Weighted cluster bounds for the t–J model on the ladder with decorated rungs at n = 1/2

Spin-½ electrons move on an infinite one-dimensional lattice with sites A, B and C in each cell, and the operators c are projected so that no site is doubly occupied. Each cell's bonds, with the far end's cell offset in brackets, are of two types:
  α (legs): A–A(1), C–C(1)
  β (rungs): A–B, B–C
Coordination numbers are 3 for A and C, and 2 for B.

  H = Σ_bonds [−t T_ij + J(S_i·S_j − (1/4) n_i n_j)],

with T_ij = Σ_σ (c†_iσ c_jσ + h.c.), n_i = n_i↑ + n_i↓ and S_i the spin at i. Here t = 1 and J = 0.4. There are n = 1/2 electrons per site, or 3/2 per cell, and e is the ground-state energy per site. How well do clusters of 2 to 10 sites bound e from below?

Bounds are rounded outwards (lower ones down, upper ones up). Unless stated otherwise, gaps and percentages come from the printed numbers.

Single bonds. First write H as a sum of two-site operators h.
  α, 2 per cell (1 = A, 2 = A): h = −T_12 + 0.4 S_1·S_2 − 0.1 n_1 n_2. With N = 0 to 2 electrons the lowest levels are 0, −1 and −0.4.
  β, 2 per cell (1 = A, 2 = B): the same h as α.
The minima add, so e ≥ [2 × (−1) + 2 × (−1)]/3 ≥ −1.3334.

Upper bounds come from trial states. Uncorrelated sites, filled at random, have energy −1/30. A Fermi sea with one fixed spin direction on each site (a net spin of 0.25 per site) gives e ≤ −0.7379. Matrix-product states of bond dimension 16, 40 and 100 give e ≤ −0.7592, −0.7689 and −0.7721. A gap is the distance from a lower bound to −0.7721, relative to the energy −1/30 + 0.7721 ≈ 0.7388 gained over the uncorrelated sites.

Anderson's clusters. Averaging a ground state over the lattice's symmetries keeps its energy and gives equivalent terms equal means. The equivalent sites are A ~ C. So if a cluster operator h has the same total coefficient, for each type of term, as one cell of H − μ Σ n_i, then 3e − 1.5μ = ⟨h⟩, which is at least the lowest level λ of h over all sectors of particle number and Sᶻ. Each bound has its own best μ, and a cluster's means refer to a mixture of the lowest states of h with the right density. The table gives the lower bound on e when each total is shared equally, and when the shares are optimized. Sites are named by position, so B1 is site B of cell 1.
row | sites | shape | bonds | largest sector | equal weights | optimized | gap | seconds
(a) | A0 B0 A1 | path | 1α 1β | 6 | −1.0142 | −1.0127 | 33% | <0.1
(b) | A0 B0 C0 A1 | path | 1α 2β | 12 | −1.0971 | −1.0122 | 32% | <0.1
(c) | A0 A1 B1 A2 | star | 2α 1β | 12 | −0.9971 | −0.9922 | 30% | <0.1
(d) | A0 B0 C0 A1 C1 | path | 2α 2β | 30 | −0.9706 | −0.9693 | 27% | <0.1
(e) | A0 A1 B1 C1 A2 | tree | 2α 2β | 30 | −0.9471 | −0.9169 | 20% | 0.1
(f) | A0 B0 C0 A1 B1 C1 | 6-ring | 2α 4β | 90 | −0.9187 | −0.9187 | 20% | <0.1
(g) | A0 A1 B1 A2 B2 A3 | tree | 3α 2β | 90 | −0.9227 | −0.9023 | 18% | 0.1
(h) | A0 B0 C0 A1 B1 C1 A2 | 6-ring, one dangling site | 3α 4β | 210 | −0.8744 | −0.8556 | 11% | 0.5
(i) | A0 A1 B1 C1 A2 B2 A3 | tree | 3α 3β | 210 | −0.9223 | −0.8713 | 13% | 0.4
(j) | A0 B0 C0 A1 B1 C1 A2 C2 | 6-ring, two dangling sites | 4α 4β | 560 | −0.8664 | −0.8468 | 10% | 0.5
(k) | A0 B0 C0 A1 B1 C1 A2 B2 C2 | two 6-rings | 4α 6β | 1680 | −0.8358 | −0.8249 | 7.1% | 0.8
(l) | A0 C0 A1 B1 C1 A2 B2 C2 A3 | 6-ring, three dangling sites | 5α 4β | 1680 | −0.8579 | −0.8293 | 7.7% | 3
(m) | A0 B0 C0 A1 B1 C1 A2 B2 C2 A3 | two 6-rings, one dangling site | 5α 6β | 4200 | −0.8419 | −0.8193 | 6.4% | 22
(n) | A0 C0 A1 B1 C1 A2 B2 C2 A3 C3 | 6-ring, four dangling sites | 6α 4β | 4200 | −0.8478 | −0.8209 | 6.6% | 3
With equal weights (b), (i), (m) and (n) each lose to some smaller cluster. Optimized, (k) with 9 sites beats every equal-weight row. At equal size, optimized (g) beats (f) despite having fewer bonds.

Number the sites as listed, from 1. Row (a) has bonds α 13, β 12. Its optimized weights, at μ = −0.5, round to
  h = −2 T_13 − 2 T_12 + 0.8 S_1·S_3 + 0.8 S_1·S_2 − 0.2 n_1 n_3 − 0.2 n_1 n_2 + 0.68 n_1 + 0.32 n_3 + 0.5 n_2.
With 0, 1, 2, … electrons the lowest levels are about 0.00, −2.288, −2.288, 0.30. The proved minimum gives e ≥ [−2.2883 − 0.5 × 1.5]/3 ≥ −1.0128. A separate certificate, not shown, has less rounded coefficients, and its own minimum over all particle numbers gives −1.0127.

Row (e) has bonds α 12 25, β 23 34. Its optimized weights, at μ = −0.29, round to
  h = −2(T_12 + T_25)/2 − 1.36 T_23 − 0.64 T_34 + 0.8(S_1·S_2 + S_2·S_5)/2 + 0.18 S_2·S_3 + 0.62 S_3·S_4 − 0.2(n_1 n_2 + n_2 n_5)/2 − 0.07 n_2 n_3 − 0.13 n_3 n_4 + 0.14(n_1 + n_5)/2 + 0.29 n_2 + 0.15 n_4 + 0.29 n_3.
The levels are about 0.00, −1.78, −2.315, −2.316, −2.00, −0.40. The proved minimum gives e ≥ [−2.3165 − 0.29 × 1.5]/3 ≥ −0.9172. A separate certificate with less rounded coefficients gives −0.9169.

Row (g) has bonds α 12 24 46, β 23 45. Its optimized weights, at μ = −0.19, round to
  h = −0.94(T_12 + T_46)/2 − 1.06 T_24 − 2(T_23 + T_45)/2 + 0.25(S_1·S_2 + S_4·S_6)/2 + 0.55 S_2·S_4 + 0.8(S_2·S_3 + S_4·S_5)/2 − 0.01(n_1 n_2 + n_4 n_6)/2 − 0.19 n_2 n_4 − 0.2(n_2 n_3 + n_4 n_5)/2 − 0.04(n_1 + n_6)/2 + 0.42(n_2 + n_4)/2 + 0.19(n_3 + n_5)/2.
The levels are about 0.00, −1.59, −2.37, −2.422, −2.413, −1.82, −0.55. The proved minimum gives e ≥ [−2.4219 − 0.19 × 1.5]/3 = −0.9023.

Row (k) has bonds α 14 36 47 69, β 12 23 45 56 78 89. In its certificate, at μ = −0.22, h is the sum over rows of the coefficient times the average of the operators.
operators | equal share | mean at equal shares (uncertified) | optimized coefficient, rounded
T_ij on β bonds, total −2:
  T_12, T_23, T_78, T_89 | 2/3 | 0.61 | −0.89
  T_45, T_56 | 1/3 | 0.48 | −1.11
S_i·S_j on β bonds, total 0.8:
  S_1·S_2, S_2·S_3, S_7·S_8, S_8·S_9 | 2/3 | −0.01 | 0.76
  S_4·S_5, S_5·S_6 | 1/3 | −0.02 | 0.04
n_i n_j on β bonds, total −0.2:
  n_1 n_2, n_2 n_3, n_7 n_8, n_8 n_9 | 2/3 | 0.16 | −0.24
  n_4 n_5, n_5 n_6 | 1/3 | 0.16 | 0.04
n_i on A and C, total 0.44:
  n_1, n_3, n_7, n_9 | 2/3 | 0.52 | 0.31
  n_4, n_6 | 1/3 | 0.54 | 0.13
n_i on B, total 0.22:
  n_2, n_8 | 2/3 | 0.48 | 0.22
  n_5 | 1/3 | 0.40 | 0
The terms that leave no choice add −2(T_14 + T_36 + T_47 + T_69)/4 + 0.8(S_1·S_4 + S_3·S_6 + S_4·S_7 + S_6·S_9)/4 − 0.2(n_1 n_4 + n_3 n_6 + n_4 n_7 + n_6 n_9)/4.
The levels are about 0.00, −1.03, −1.73, −1.98, −2.145, −2.144, −2.07, −1.92, −1.38, −0.45. The proved minimum gives e ≥ [−2.1450 − 0.22 × 1.5]/3 = −0.8250. A separate certificate with less rounded coefficients gives −0.8249. Equal weights let ⟨T_12⟩ exceed ⟨T_45⟩ by 0.13, and the optimum brings both to about 0.57.

Reweighting (k) gains 0.0109, or 17% of its gap at equal weights. By the unrounded bounds of separate runs, reweighting only T_ij gives 87% of that gain, only n_i gives 3%, only S_i·S_j gives 1% and only n_i n_j gives under 1%. Reweighting all but T_ij gives 48%, all but n_i gives 97%, all but S_i·S_j gives 89% and all but n_i n_j gives 99%.

The gap 0.0528 of (k) splits among the terms of H by the difference of their uncertified means:
term | coefficient per site | mean in the bound | in the best trial state | part of the gap
T_ij on α bonds | −2/3 | 0.5934 | 0.4957 | 0.0651
T_ij on β bonds | −2/3 | 0.5661 | 0.5930 | −0.0179
S_i·S_j on α bonds | 4/15 | −0.0849 | −0.0762 | 0.0023
n_i n_j on α bonds | −1/15 | 0.1961 | 0.2197 | −0.0016
S_i·S_j on β bonds | 4/15 | −0.0195 | −0.0042 | 0.0041
n_i n_j on β bonds | −1/15 | 0.1646 | 0.1534 | 0.0007
These approximate parts add up to 0.0527.

Result: −0.8193 ≤ e ≤ −0.7721, a gap of 6.4%. The lower bound comes from row (m), by a separate certificate that is not shown. The best mean-field energy found, −0.7379, is too high by 0.0342 to 0.0814.